Hydrogen near a hard hyperbolic hollow

Let r₁ and r₂ be the distances from z = −1 and z = 1 on the axis. An electron is kept to r₁ − r₂ > 1, with ψ = 0 on the boundary and H = −½∇² − 1/r₂, in atomic units. Enclose E, the lowest level with L_z = 1, in the 3D continuum.

Bounds are rounded outwards (lower ones down, upper ones up), as are the least and greatest ratios before they are added. Gaps come from the printed numbers.

Removing the wall gives E ≥ −1/8.

With ξ, η = (r₁ ± r₂)/2 and ψ = (x + iy) f(ξ)g(η), 2r₁r₂(H − ε)ψ/ψ = α(ξ) + β(η), where
  αf = (1 − ξ²)f″ − 4ξf′ − (2εξ² + 2ξ)f,
  βg = (η² − 1)g″ + 4ηg′ + (2εη² − 2η)g.
For positive f and g that vanish at the wall, min α + min β ≥ 0 proves E ≥ ε, and max α + max β ≤ 0 proves E ≤ ε, since (H − ε)ψ/ψ then has one sign (Barta). Write ε = −p²/2. Put t = (ξ − 1)/(ξ + 1) in f and η = 1 − ½t in g, with derivatives in t from now on. The form f = e^(−pξ)(ξ + 1)^σ u(t), with σ = 1/p − 2, keeps α bounded. When a quotient's numerator and denominator are expanded in t^j(1 − t)^(n − j), it is a weighted mean of the ratios of their coefficients.

At p = 0.254:
  16129αu = −(16129t − 32258t² + 16129t³)u″ − (32258 + 13838.936t − 62484t²)u′ − (77314.357436 + 91758t)u,
  u = 2 + 4t + t²,
  α = (−283660.714872 − 644903.173744t − 157572.229436t² + 952t³)/[16129(2 + 4t + t²)],
  with ratios −283660.714872/32258 ≈ −8.7935, −1495885.31836/161290 ≈ −9.2745, −2298360.72154/241935 ≈ −9.4999, −1085184.118052/112903 ≈ −9.6116.
  βg = −(4t − t²)g″ − (8 − 4t)g′ − (2.064516 − 1.064516t + 0.016129t²)g, and a finite β needs g″(1) = −(4/3)g′(1),
  g = (1 − t)(26 − 12t + t²) = 26 − 38t + 13t² − t³,
  β = (250.322584 − 107.548392t + 2.741938t² + 1.258064t³ − 0.016129t⁴)/(26 − 12t + t²),
  with ratios 250.322584/26 ≈ 9.6278, 893.741944/92 ≈ 9.7146, 1182.032266/121 ≈ 9.7689, 685.3871/70 ≈ 9.7912, 146.758065/15 ≈ 9.7839.
Since −9.612 + 9.627 > 0, E ≥ −0.032258.

At p = 0.251:
  63001αu = −(63001t − 126002t² + 63001t³)u″ − (126002 + 60740.996t − 249996t²)u′ − (308775.869999 + 373002t)u,
  u = 1 + 3t + t²,
  α = (−686781.869999 − 1859558.597997t − 547271.861999t² + 988t³)/[63001(1 + 3t + t²)],
  with ratios −686781.869999/63001 ≈ −10.901, −3919904.207994/378006 ≈ −10.370, −6326734.66799/630010 ≈ −10.042, −3092624.329995/315005 ≈ −9.818.
  βg = −(4t − t²)g″ − (8 − 4t)g′ − (2.063001 − 1.063001t + 0.01575025t²)g,
  g = (1 − t)(21 − 10t + t²) = 21 − 31t + 11t² − t³,
  β = (204.676979 − 97.046969t + 4.97623375t² + 1.2205035t³ − 0.01575025t⁴)/(21 − 10t + t²),
  with ratios 204.676979/21 ≈ 9.747, 721.660947/74 ≈ 9.752, 941.89720075/97 ≈ 9.710, 538.73998/56 ≈ 9.620, 113.810997/12 ≈ 9.484.
Since −9.81 + 9.76 < 0, E ≤ −0.031500.

Polynomials fitted to flatten α and β do better, and are checked exactly. Numerical solutions guide the fits and each ε. The ranges are taken at ε ≈ E, and gaps are relative to the free level's binding 1/8.
degree | range of α | range of β | lower | upper | relative gap | seconds
2 | 9.0e-4 | 1.8 | −0.0336 | −0.0289 | 0.038 | 0.1
3 | 8.2e-7 | 0.064 | −0.03203 | −0.03187 | 0.0013 | 0.1
4 | 1.9e-8 | 5.6e-4 | −0.0319125 | −0.0319110 | 1.2e-5 | 0.1
6 | 8.8e-11 | 2.7e-6 | −0.0319116791 | −0.0319116724 | 5.4e-8 | 0.2
α and β approach the separation constants −9.714 and 9.714 (uncertified).

Scaling the wall and both foci together:
nucleus's z | lower | upper
0.7 | −0.03075 | −0.03074
0.9 | −0.03151 | −0.03150
1 | −0.03192 | −0.03191
1.4 | −0.03367 | −0.03366